Bounds on ground-state correlations in the spinless t–V model on the chain at n = 1/2

Spinless fermions move on an infinite one-dimensional lattice. The bonds are j–(j+1). Each site has two bonds.

  H = Σ_bonds [−t T_ij + V q_i q_j],

with T_ij = c†_i c_j + h.c. and q_i = n_i − ½. Here t = 1 and V = 3. There are n = 1/2 fermions per site, and e is the ground-state energy per site. What can be proved about ⟨q_0 q_1⟩ and ⟨T_01⟩ and about other local means, in any ground state averaged over the translations and point symmetries of H?

Bounds and proved ranges are rounded outwards (lower ends down, upper ends up), and a tiny safety margin can shift even round values. Percentages and ratios come from the printed numbers.

Averaging also over the particle–hole symmetry changes none of the means bounded here. The state's expectation values (moments) have the given density, and obey four more kinds of constraint. Minimizing and maximizing a mean over all symmetric moments that do so is a semidefinite program, whose dual certifies the range.

Positivity: ⟨O†O⟩ ≥ 0 for every O on one bond, and for all linear combinations of the following. Operators are taken from windows: those of radius 0 to 15, counted in bonds, around the sites 0 1 2 3 4 5 6 7 hold 8, 10, 12, 14, …, 36 and 38 sites. The largest supplies c_i. That of radius 6 supplies n_i; c†_i c_j; c_i c_j; q_i c_j; c†_i c_j c_k; q_i c_l. Here a pair i, j is a bond; a triple i, j, k is any three connected sites; l is two bonds from i. Adjoints are included. Positivity is also imposed for all O on the sites 0 1 2 3 4 5. These involve 464 moments and give e ≥ −1.0631.

Energy: a ground state lies below every trial state. Uncorrelated sites, filled at random, have energy 0. A Hartree–Fock state in a doubled cell (densities that differ by up to 0.70 on equivalent sites) gives e ≤ −1.0305. A matrix-product state of bond dimension 16 gives e ≤ −1.0468. So the moments' energy is held below −1.0468.

Stationarity: ⟨[H, O]⟩ = 0 for every number-conserving O. A search among O of low degree gave three independent equations with no new moments, raising the bound to −1.0629.

Stability: the state is a ground state of H − μN for some chemical potential μ, so ⟨O†[H − μN, O]⟩ ≥ 0. This is imposed for linear combinations of one-site operators from the window of radius 6. Particle–hole symmetry allows μ = 0, so they may add or remove particles. For Hermitian O it is the sum rule ⟨[O, [H, O]]⟩ ≥ 0:
  O = q_0 gives 2⟨T_01⟩ ≥ 0.

The table has the proved ranges as constraints are added, and then as some are weakened again.
constraints | ⟨q_0 q_1⟩ | ⟨T_01⟩ | seconds
single bonds and energy | −0.2500 to −0.1093 | 0.296 to 1.000 | <0.1
positivity and energy | −0.2002 to −0.1501 | 0.446 to 0.597 | 6
+ stationarity | −0.1884 to −0.1596 | 0.481 to 0.568 | 6
+ stability | −0.1884 to −0.1596 | 0.481 to 0.568 | 7
all four, with the mean-field ceiling −1.0305 | −0.1939 to −0.1518 | 0.448 to 0.576 | 6
no energy ceiling | −0.2120 to −0.1007 | −0.001 to 0.581 | 5
no energy ceiling and no stability | −0.2120 to 0.2500 | −0.518 to 0.581 | 5
For ⟨q_0 q_1⟩, stationarity narrows the range by 43%. With no ceiling it is 3.9 times as wide, and there stability cuts 76% of the range. For ⟨T_01⟩, stationarity narrows the range by 42%. With no ceiling it is 6.7 times as wide, and there stability cuts 47% of the range.

With all constraints, the proved ranges are these, beside uncertified values.
mean | bonds apart | proved range | best trial state | mean field
⟨T_01⟩ | 1 | 0.481 to 0.568 | 0.523 | 0.483
⟨T_03⟩ | 3 | −0.180 to −0.064 | −0.112 | −0.070
⟨q_0 q_1⟩ | 1 | −0.1884 to −0.1596 | −0.1745 | −0.1825
⟨q_0 q_2⟩ | 2 | 0.077 to 0.132 | 0.106 | 0.121
⟨q_0 q_3⟩ | 3 | −0.133 to −0.058 | −0.097 | −0.125
⟨q_0 q_4⟩ | 4 | 0.031 to 0.130 | 0.085 | 0.124

The ranges exclude none of the mean-field values. The energy itself is known to 1.5% of the 1.0468 gained over the uncorrelated sites: −1.0629 ≤ e ≤ −1.0468.